CH₄⁹⁺ as a bow tie: a lower bound from the local energy, built term by term

An electron moves around these fixed nuclei, with positions (x, y, z) in bohr:
  1: charge 6 at (0, 0, 0)
  2: charge 1 at (0.174, 0.08, 0)
  3: charge 1 at (0.174, −0.08, 0)
  4: charge 1 at (−0.174, 0.08, 0)
  5: charge 1 at (−0.174, −0.08, 0)
E is the ground-state energy. In atomic units, without the constant repulsion between the nuclei, H = −∇²/2 + V, where V is the sum over the nuclei of −(charge)/(distance from the nucleus). Write Δ for ∇².
A variational calculation with many Gaussians gives E ≈ −35.336 (computed). The task is to prove a lower bound without a basis set.

Terms that are alike share a coefficient, and are written as sums:
  Σ is over all the nuclei
  Σ_A is over nucleus 1
  Σ_B is over nuclei 2, 3, 4 and 5
  Σ_K is over the pairs (2, 3) and (4, 5), 0.16 apart
  Σ_L is over the pairs (1, 2), (1, 3), (1, 4) and (1, 5), 0.19 apart
Inside a sum, a is the electron's distance from the first nucleus and b from the second. So |∇a| = 1 and Δa = 2/a, and c = ∇a·∇b is the cosine of the angle between the directions to the two nuclei. Also r² = x² + y² + z².

The local energy of φ = exp(−S) is
  W = Hφ/φ = V + ΔS/2 − |∇S|²/2.
For any state ψ, integration by parts gives ⟨ψ|H − W|ψ⟩ = ∫|∇ψ − ψ∇φ/φ|²/2 ≥ 0, so E ≥ inf W (Barta's inequality). Here S must be finite inside the region. It may have cusps, but no kink across a surface, which would add a delta function to W. W is concave in the coefficients of S, so optimizing them is a convex problem with one constraint for each configuration, and only a few constraints are active. Adding a multiple of f to S changes W at the rate Δf/2 − ∇S·∇f. It can raise the best bound by at most its coefficient times the sum of these rates, weighted by the active constraints' Lagrange multipliers. Limits are for ε → 0⁺. Where W diverges, the constraint is that its leading coefficient is not negative, and the rates are those of that coefficient. The rates use the printed coefficients. Multipliers and optimized values are only computed. The multipliers add up to 1, apart from those where W diverges, and negligible ones are left out. “Proved” means that W ≥ the bound was verified for all configurations by interval arithmetic on boxes, with 1/r as a coordinate far away, and with each pole bounded through its coefficient. Proved bounds are rounded down, and the gaps and their percentages come from the bounds and E as printed.

Start with S = α Σ_A(a) + β Σ_B(a), a product of orbitals on all the nuclei. W's poles at the nuclei must not be negative, so α ≥ 6 and β ≥ 1. But far away all the ∇a are parallel, so |∇S|² tends to at least 100, and the best bound is only −50. S needs each cusp only near its own nucleus.

Each new term comes from a scan of simple ones, with additive constants sized from the variational calculation. Every candidate in turn is added, with all the coefficients roughly optimized, and one is picked by how close its bound comes to the computed E, with a penalty for a long formula. The other candidates shown are sampled afterwards, favouring those that gain, but leaving out any that beat it or nearly tie. Pairs of the candidates shown are tried too, though some may be skipped. A pair is kept only if it looks clearly better than those tried that include the term picked and have no tiny coefficient. The search also tries dropping a term that it added earlier, or changing any additive constant in it. These tries are reported only when they are adopted.

Round 1. About 160 candidates are tried for a term γf, including these:
  f = Σ_A(√(0.1 + a²)), Δf = Σ_A(3/√(0.1 + a²) − a²/((0.1 + a²)√(0.1 + a²))).
  f = ln(10 Σ_A(exp(−5a)) + Σ_B(exp(−5a))).
  f = ln(5 Σ_A(exp(−8a)) + Σ_B(exp(−8a))).
  f = Σ_A(√(0.03 + a²)), Δf = Σ_A(3/√(0.03 + a²) − a²/((0.03 + a²)√(0.03 + a²))).
  f = Σ_L(ln(0.1 + (a − b)²)), Δf = Σ_L(4(a − b)/(a(0.1 + (a − b)²)) − 4(a − b)/(b(0.1 + (a − b)²)) + 4(1 − c)/(0.1 + (a − b)²) + 8(a − b)²(c − 1)/(0.1 + (a − b)²)²).
With all the coefficients optimized again:
  f | best γ | bound
  Σ_A(√(0.1 + a²)) | −3.7 | −38.7
  ln(10 Σ_A(exp(−5a)) + Σ_B(exp(−5a))) | −0.86 | −35.9
  ln(5 Σ_A(exp(−8a)) + Σ_B(exp(−8a))) | −0.26 | −36.1
  Σ_A(√(0.03 + a²)) | −2.5 | −38.3
  Σ_L(ln(0.1 + (a − b)²)) | −0.093 | −36.5
Keep ln(10 Σ_A(exp(−5a)) + Σ_B(exp(−5a))), so that S = α Σ_A(a) + β Σ_B(a) + γ ln(10 Σ_A(exp(−5a)) + Σ_B(exp(−5a))).
With γ = −0.86, β = 0.32 and α = 2.28, E ≥ −35.93 is proved, which leaves a gap of 0.59 to the computed E.
At the optimum, the active constraints are:
  (1) (0, 0, 0.138), 0.14 from nucleus 1: multiplier 0.73
  (2) (0.25, 0, 0), 0.11 from nuclei 2 and 3: multiplier 0.27
  (3) (ε, 0, 0), on nucleus 1: εW → α − 4.33γ − 6 (to three digits), multiplier 0.67

Round 2. About 130 candidates are tried for a term δf, including these:
  f = y²/√(0.1 + r²), Δf = −7y²/((0.1 + r²)√(0.1 + r²)) + 3r²y²/((0.1 + r²)²√(0.1 + r²)) + 2/√(0.1 + r²).
  f = z²/(0.01 + r²), Δf = 2/(0.01 + r²) − 14z²/(0.01 + r²)² + 8r²z²/(0.01 + r²)³.
  f = Σ_B(a²/(0.5 + a)), Δf = Σ_B(6/(0.5 + a) − 6a/(0.5 + a)² + 2a²/(0.5 + a)³).
  f = z²/√(0.01 + r²), Δf = −7z²/((0.01 + r²)√(0.01 + r²)) + 3r²z²/((0.01 + r²)²√(0.01 + r²)) + 2/√(0.01 + r²).
  f = y²/(0.1 + r²)², Δf = 2/(0.1 + r²)² − 28y²/(0.1 + r²)³ + 24r²y²/(0.1 + r²)⁴.
  f = Σ_B(a²/(0.2 + a)), Δf = Σ_B(6/(0.2 + a) − 6a/(0.2 + a)² + 2a²/(0.2 + a)³).
  f = ln(Σ(a)), for which, with m for the sum, ∇m = Σ((1)∇a), Δm = Σ(2/a) and Δf = Δm/m − |∇m|²/m².
With all the coefficients optimized again:
  f | rates at (1), (2), (3) | weighted sum | best δ | bound
  y²/√(0.1 + r²) | 2.9, 2.5, 0 | 2.8 | 0.012 | −35.86
  z²/(0.01 + r²) | −87, 14, 0 | −60 | −0.00093 | −35.85
  Σ_B(a²/(0.5 + a)) | 2.8, −1.4, 0 | 1.7 | 0.26 | −35.57
  z²/√(0.01 + r²) | −11, 3.7, 0 | −7.0 | −0.0061 | −35.85
  y²/(0.1 + r²)² | 71, 38, 0 | 62 | 0.00039 | −35.87
  Σ_B(a²/(0.2 + a)) | 2.4, −0.98, 0 | 1.5 | 0.17 | −35.67
  ln(Σ(a)) | −3.9, −9.0, 1.3 | −4.4 | −0.11 | −35.52
Keep ln(Σ(a)), so that S = α Σ_A(a) + β Σ_B(a) + γ ln(10 Σ_A(exp(−5a)) + Σ_B(exp(−5a))) + δ ln(Σ(a)).
With δ = −0.11, γ = −0.9, β = 0.38 and α = 2.286, E ≥ −35.523 is proved, which leaves a gap of 0.19.
At the optimum, the active constraints are:
  (1) (0.34, 0, 0), 0.18 from nuclei 2 and 3: multiplier 0.42
  (2) (0, 0, 0.086), 0.086 from nucleus 1: multiplier 0.31
  (3) (0.11, 0, 0.07), 0.12 from nuclei 2 and 3: multiplier 0.27

Round 3. About 110 candidates are tried for a term ηf, including these:
  f = ln(Σ(1/(0.3 + a)⁴)), for which, with m for the sum, ∇m = Σ((−4/(0.3 + a)⁵)∇a), Δm = Σ(20/(0.3 + a)⁶ − 8/(a(0.3 + a)⁵)) and Δf = Δm/m − |∇m|²/m².
  f = Σ_L(ab/(0.05 + a + b)), Δf = Σ_L(2a/(b(0.05 + a + b)) + 2b/(a(0.05 + a + b)) + 2c/(0.05 + a + b) − 2a(2 + c)/(0.05 + a + b)² − 2b(2 + c)/(0.05 + a + b)² + 4ab(1 + c)/(0.05 + a + b)³).
  f = Σ_L((a − b)⁴), Δf = Σ_L(8(a − b)³/a − 8(a − b)³/b + 24(1 − c)(a − b)²).
  f = 1/(0.1 + r²), Δf = 8r²/(0.1 + r²)³ − 6/(0.1 + r²)².
  f = ln(0.2 Σ_A(exp(−6a)) + Σ_B(exp(−6a))).
  f = x²/(0.1 + r²), Δf = 2/(0.1 + r²) − 14x²/(0.1 + r²)² + 8r²x²/(0.1 + r²)³.
  f = z²/√(0.1 + r²), Δf = −7z²/((0.1 + r²)√(0.1 + r²)) + 3r²z²/((0.1 + r²)²√(0.1 + r²)) + 2/√(0.1 + r²).
With all the coefficients optimized again:
  f | rates at (1), (2), (3) | weighted sum | best η | bound
  ln(Σ(1/(0.3 + a)⁴)) | 30, −0.56, −7.4 | 10 | 0.0089 | −35.453
  Σ_L(ab/(0.05 + a + b)) | −8.4, 5.6, 1.5 | −1.4 | −0.031 | −35.488
  Σ_L((a − b)⁴) | −0.075, 0.35, −0.087 | 0.054 | 0.20 | −35.514
  1/(0.1 + r²) | 96, −140, −58 | −19 | −0.0020 | −35.486
  ln(0.2 Σ_A(exp(−6a)) + Σ_B(exp(−6a))) | 16, 0.11, −19 | 1.6 | 0.023 | −35.502
  x²/(0.1 + r²) | −19, 9.3, −4.9 | −6.4 | −0.017 | −35.445
  z²/√(0.1 + r²) | 2.2, −1.0, 1.0 | 0.88 | 0.023 | −35.502
Keep x²/(0.1 + r²), so that S = α Σ_A(a) + β Σ_B(a) + γ ln(10 Σ_A(exp(−5a)) + Σ_B(exp(−5a))) + δ ln(Σ(a)) + ηx²/(0.1 + r²).
With η = −0.017, δ = −0.117, γ = −0.82, β = 0.402 and α = 2.628, E ≥ −35.449 is proved, which leaves a gap of 0.11.
At the optimum, the active constraints are:
  (1) (0, 0, 0.09), 0.090 from nucleus 1: multiplier 0.45
  (2) (0, 0.36, 0), 0.33 from nuclei 2 and 4: multiplier 0.26
  (3) (0.28, 0, 0), 0.13 from nuclei 2 and 3: multiplier 0.17
  (4) (0.17, 0, 0), 0.080 from nuclei 2 and 3: multiplier 0.12

Round 4. About 100 candidates are tried for a term ζf, including these:
  f = Σ_L(1/(0.03 + ab)), Δf = Σ_L(−2a/(b(0.03 + ab)²) − 2b/(a(0.03 + ab)²) − 2c/(0.03 + ab)² + 2a²/(0.03 + ab)³ + 2b²/(0.03 + ab)³ + 4abc/(0.03 + ab)³).
  f = Σ_L(ab/(a + b)), Δf = Σ_L(2a/(b(a + b)) + 2b/(a(a + b)) + 2c/(a + b) − 2a(2 + c)/(a + b)² − 2b(2 + c)/(a + b)² + 4ab(1 + c)/(a + b)³).
  f = ln(0.03 Σ_A(exp(−8a)) + Σ_B(exp(−8a))).
  f = ln(Σ(1/(0.3 + a)⁴)).
  f = Σ_A(ln(0.03 + a²)), Δf = Σ_A(6/(0.03 + a²) − 4a²/(0.03 + a²)²).
With all the coefficients optimized again:
  f | rates at (1), (2), (3), (4) | weighted sum | best ζ | bound
  Σ_L(1/(0.03 + ab)) | −220, 780, 1200, −740 | 220 | 0.000077 | −35.431
  Σ_L(ab/(a + b)) | 4.1, −9.7, −5.2, 5.7 | −0.88 | −0.018 | −35.431
  ln(0.03 Σ_A(exp(−8a)) + Σ_B(exp(−8a))) | 10, 39, 2.6, −57 | 8.2 | 0.0086 | −35.405
  ln(Σ(1/(0.3 + a)⁴)) | 2.3, 33, 17, −39 | 7.8 | 0.0071 | −35.399
  Σ_A(ln(0.03 + a²)) | 36, −26, −25, −1.2 | 5.0 | 0.0067 | −35.421
Keep ln(Σ(1/(0.3 + a)⁴)), so that S = α Σ_A(a) + β Σ_B(a) + γ ln(10 Σ_A(exp(−5a)) + Σ_B(exp(−5a))) + δ ln(Σ(a)) + ηx²/(0.1 + r²) + ζ ln(Σ(1/(0.3 + a)⁴)).
With ζ = 0.007, η = −0.012, δ = −0.104, γ = −0.877, β = 0.3895 and α = 2.396, E ≥ −35.401 is proved, which leaves a gap of 0.065.
At the optimum, the active constraints are:
  (1) (0, 0.34, 0), 0.31 from nuclei 2 and 4: multiplier 0.38
  (2) (0.156, 0.017, 0.067), 0.094 from nucleus 2: multiplier 0.36
  (3) (0, 0, 0.087), 0.087 from nucleus 1: multiplier 0.26
  (4) (ε, 0, 0), on nucleus 1: εW → α − 4.33γ + 1.31δ − 8.57ζ − 6 (to three digits), multiplier 0.71

Round 5. About 90 candidates are tried for a term κf, including these:
  f = x²y²/(0.01 + r²)², Δf = 2x²/(0.01 + r²)² + 2y²/(0.01 + r²)² − 44x²y²/(0.01 + r²)³ + 24r²x²y²/(0.01 + r²)⁴.
  f = Σ_K((a − b)⁴), Δf = Σ_K(8(a − b)³/a − 8(a − b)³/b + 24(1 − c)(a − b)²).
  f = ln(0.03 Σ_A(exp(−8a)) + Σ_B(exp(−8a))).
  f = Σ_A(1/(0.01 + a²)), Δf = Σ_A(8a²/(0.01 + a²)³ − 6/(0.01 + a²)²).
  f = Σ_L(ln(a² + b²)), Δf = Σ_L(12/(a² + b²) − 4a²/(a² + b²)² − 4b²/(a² + b²)² − 8abc/(a² + b²)²).
  f = y²/(0.03 + r²)², Δf = 2/(0.03 + r²)² − 28y²/(0.03 + r²)³ + 24r²y²/(0.03 + r²)⁴.
  f = Σ_K((a − b)²/(a + b)²), Δf = Σ_K(4(a − b)/(a(a + b)²) − 4(a − b)/(b(a + b)²) + 4(1 − c)/(a + b)² − 4(a − b)²/(a(a + b)³) − 4(a − b)²/(b(a + b)³) + 12(1 + c)(a − b)²/(a + b)⁴).
With all the coefficients optimized again:
  f | rates at (1), (2), (3), (4) | weighted sum | best κ | bound
  x²y²/(0.01 + r²)² | 7.3, 14, 0, 0 | 7.8 | 0.0012 | −35.393
  Σ_K((a − b)⁴) | −0.030, 0.0086, 0, 0 | −0.0083 | −0.22 | −35.398
  ln(0.03 Σ_A(exp(−8a)) + Σ_B(exp(−8a))) | 38, −35, 9.7, −0.27 | 4.2 | 0.0039 | −35.390
  Σ_A(1/(0.01 + a²)) | 380, 1400, −400, 0 | 540 | 0.0000057 | −35.397
  Σ_L(ln(a² + b²)) | −120, 16, 86, 0 | −17 | −0.0013 | −35.383
  y²/(0.03 + r²)² | 25, 270, 710, 0 | 290 | 0.000019 | −35.394
  Σ_K((a − b)²/(a + b)²) | 1.3, 46, 6.5, 0 | 19 | 0.00043 | −35.393
Keep Σ_L(ln(a² + b²)), so that S = α Σ_A(a) + β Σ_B(a) + γ ln(10 Σ_A(exp(−5a)) + Σ_B(exp(−5a))) + δ ln(Σ(a)) + ηx²/(0.1 + r²) + ζ ln(Σ(1/(0.3 + a)⁴)) + κ Σ_L(ln(a² + b²)).
With κ = −0.0013, ζ = 0.009, η = −0.011, δ = −0.0858, γ = −0.884, β = 0.3877 and α = 2.359, E ≥ −35.385 is proved, which leaves a gap of 0.049.

In all, S = 2.359 Σ_A(a) + 0.3877 Σ_B(a) − 0.884 ln(10 Σ_A(exp(−5a)) + Σ_B(exp(−5a))) − 0.0858 ln(Σ(a)) − 0.011x²/(0.1 + r²) + 0.009 ln(Σ(1/(0.3 + a)⁴)) − 0.0013 Σ_L(ln(a² + b²))
gives E ≥ −35.385. The gap is 0.14% of the binding energy, −E.